Weighted cluster bounds for the symmetric periodic Anderson model on the square lattice of staggered dimers at n = 2

Spin-½ electrons move on an infinite two-dimensional lattice with sites A and B in each cell. Each site i also has a second orbital, labelled i′. Each cell's bonds, with the far end's cell offset in brackets, are of three types:
  α (dimers): A–B, with t = 1
  β (between dimers): B–A(1,0), B–A(0,1), with t = 0.8
  γ (between dimers): B–A(1,1), with t = 0.8
Each site has four bonds.

  H = −Σ_bonds t T_ij + Σ_sites [(U₂/2) q_i′² − v T_ii′],

with T_ij = Σ_σ (c†_iσ c_jσ + h.c.) and q_i = n_i − 1. Here U₂ = 2 and v = 1.5. There are n = 2 electrons per site, or 4 per cell, and e is the ground-state energy per site. How well do clusters of 2 to 4 sites, and stars, bound e from below?

Bounds are rounded outwards (lower ones down, upper ones up), and levels are rounded down unless marked “about”. Unless stated otherwise, gaps and percentages come from the printed numbers.

Single bonds. Sharing each site's terms equally among its bonds writes H as a sum of two-site operators h.
  α, 1 per cell: h = −T_12 − 0.375(T_11′ + T_22′) + 0.25(q_1′² + q_2′²). With N = 0 to 8 electrons the lowest levels are 0.5, −0.125 − 0.375√2 ≥ −0.6554, −1.8066, −2.1368, −2.3244, −2.1368, −1.8066, −0.125 − 0.375√2 ≥ −0.6554 and 0.5.
  β, 2 per cell: h = −0.8 T_12 − 0.375(T_11′ + T_22′) + 0.25(q_1′² + q_2′²). The levels are 0.5, −0.025 − 0.025√346 ≥ −0.4901, −1.4724, −1.8113, −2.0008, −1.8113, −1.4724, −0.025 − 0.025√346 ≥ −0.4901 and 0.5.
  γ, 1 per cell: the same h as β.
The minima add, so e ≥ [−2.3244 + 2 × (−2.0008) − 2.0008]/2 = −4.1634.

Stars. Give each site its own terms and half of each of its bonds. Its neighbours then enter through a single orbital 2, with hopping ½√(Σt²).
  Σt² = 1² + 3 × 0.8², so h = −√0.73 T_12 − 1.5 T_11′ + q_1′², with lowest levels 1, −1.2026, −2.9752, −3.0358, −2.9752, −1.2026 and 1 for N = 0 to 6.
So e ≥ 2 × (−3.0358)/2 = −3.0358.

Upper bounds come from trial states. Uncorrelated sites, filled at random so as to minimize just the on-site terms, have energy about −2.5414. A Hartree–Fock state with no appreciable local spins and about equal densities on all sites gives e ≤ −2.9238. Separate strips holding 3/4 of the bonds, in matrix-product states of bond dimension 50, give e ≤ −2.8889. A gap is the distance from a lower bound to −2.9238, relative to the energy −2.5414 + 2.9238 = 0.3824 gained over the uncorrelated sites.

Anderson's clusters. Averaging a ground state over the lattice's symmetries keeps its energy and gives equivalent terms equal means. All sites are equivalent. So if a cluster operator h has the same total coefficient, for each type of term, as one cell of H, then 2e = ⟨h⟩, which is at least the lowest level λ of h over all sectors of particle number and Sᶻ. Particle–hole symmetry makes a chemical potential unnecessary. A cluster's means refer to the lowest state of h, or to a mixture if there are several. Several clusters (I, II, …) may share h, and then their λ add. In equal sharing, each of them counts once for every symmetric copy that it has per cell. The table gives the lower bound on e when each total is shared equally, and when the shares are optimized. Sites are named by position, so B10 is site B of cell (1,0).
row | sites | shape | bonds | largest sector | equal weights | optimized | gap | seconds
(a) | A00 B00 A01; A00 B00 A11 | path; path | 1α 1β; 1α 1γ | 400 | −3.8800 | −3.5860 | 173% | 1
(b) | B00 A01 B01 A11 | 4-ring | 1α 2β 1γ | 4900 | −3.3368 | −3.3330 | 107% | 10
(c) | A00 B00 A01 A11 | star | 1α 1β 1γ | 4900 | −3.6177 | −3.2305 | 80% | 55
At equal size, optimized (c) beats (b) despite having fewer bonds. No row reaches the star bound.

Number the sites as listed, from 1. Row (a) has bonds α 12, β 23 in I and α 12, γ 23 in II. In its certificate, h is the sum over rows of the coefficient times the average of the operators.
operators | equal share | mean at equal shares (uncertified) | optimized coefficient, rounded
T_ii′, total −3:
  I: T_11′ | 2/9 | 1.86 | 0
  I: T_22′ | 2/9 | 1.06 | −1.8
  I: T_33′ | 2/9 | 1.17 | −0.2
  II: T_11′ | 1/9 | 1.86 | 0
  II: T_22′ | 1/9 | 1.06 | −0.9
  II: T_33′ | 1/9 | 1.17 | −0.1
T_ij on α bonds, total −1:
  I: T_12 | 2/3 | 0.61 | −0.67
  II: T_12 | 1/3 | 0.61 | −0.33
q_i′², total 2:
  I: q_1′² | 2/9 | 0.41 | −0.01
  I: q_2′² | 2/9 | 0.25 | 1.22
  I: q_3′² | 2/9 | 0.27 | 0.12
  II: q_1′² | 1/9 | 0.41 | 0
  II: q_2′² | 1/9 | 0.25 | 0.61
  II: q_3′² | 1/9 | 0.27 | 0.06
The terms that leave no choice add −1.6 T_23 on I; −0.8 T_23 on II.
With 0, 1, 2, … electrons the lowest levels are about 1.33, −1.60, −4.22, −4.58, −4.780, −4.794, −4.784, −4.794, −4.780, −4.58, −4.22, −1.60, 1.33 on I; 0.67, −0.79, −2.10, −2.28, −2.382, −2.389, −2.389, −2.389, −2.382, −2.28, −2.10, −0.79, 0.67 on II. The proved minima give e ≥ [−4.7942 − 2.3889]/2 ≥ −3.5916. A separate certificate, not shown, has less rounded coefficients, and its own minima over all particle numbers give −3.5860. Equal weights let ⟨T_11′⟩ in II exceed ⟨T_22′⟩ in II by 0.80, and the optimum brings both to about 1.34.

Reweighting (a) gains 0.2940, or 31% of its gap at equal weights. By the unrounded bounds of separate runs, reweighting only T_ii′ with T_ij gives 74% of that gain and only q_i′² gives 7%.

The gap 0.6622 of (a) splits among the terms of H by the difference of their uncertified means:
term | coefficient per site | mean in the bound | in the best trial state | part of the gap
T_ii′ | −1.5 | 1.33895 | 1.77929 | −0.661
T_ij on α bonds | −0.5 | 0.62984 | 0.53001 | 0.050
T_ij on β bonds | −0.8 | 1.31027 | 0.40829 | 0.722
T_ij on γ bonds | −0.4 | 1.31027 | 0.40826 | 0.361
q_i′² | 1 | 0.30972 | 0.50000 | 0.190

Result: −3.0358 ≤ e ≤ −2.9238, a gap of 29%. The lower bound comes from the stars, as worked above.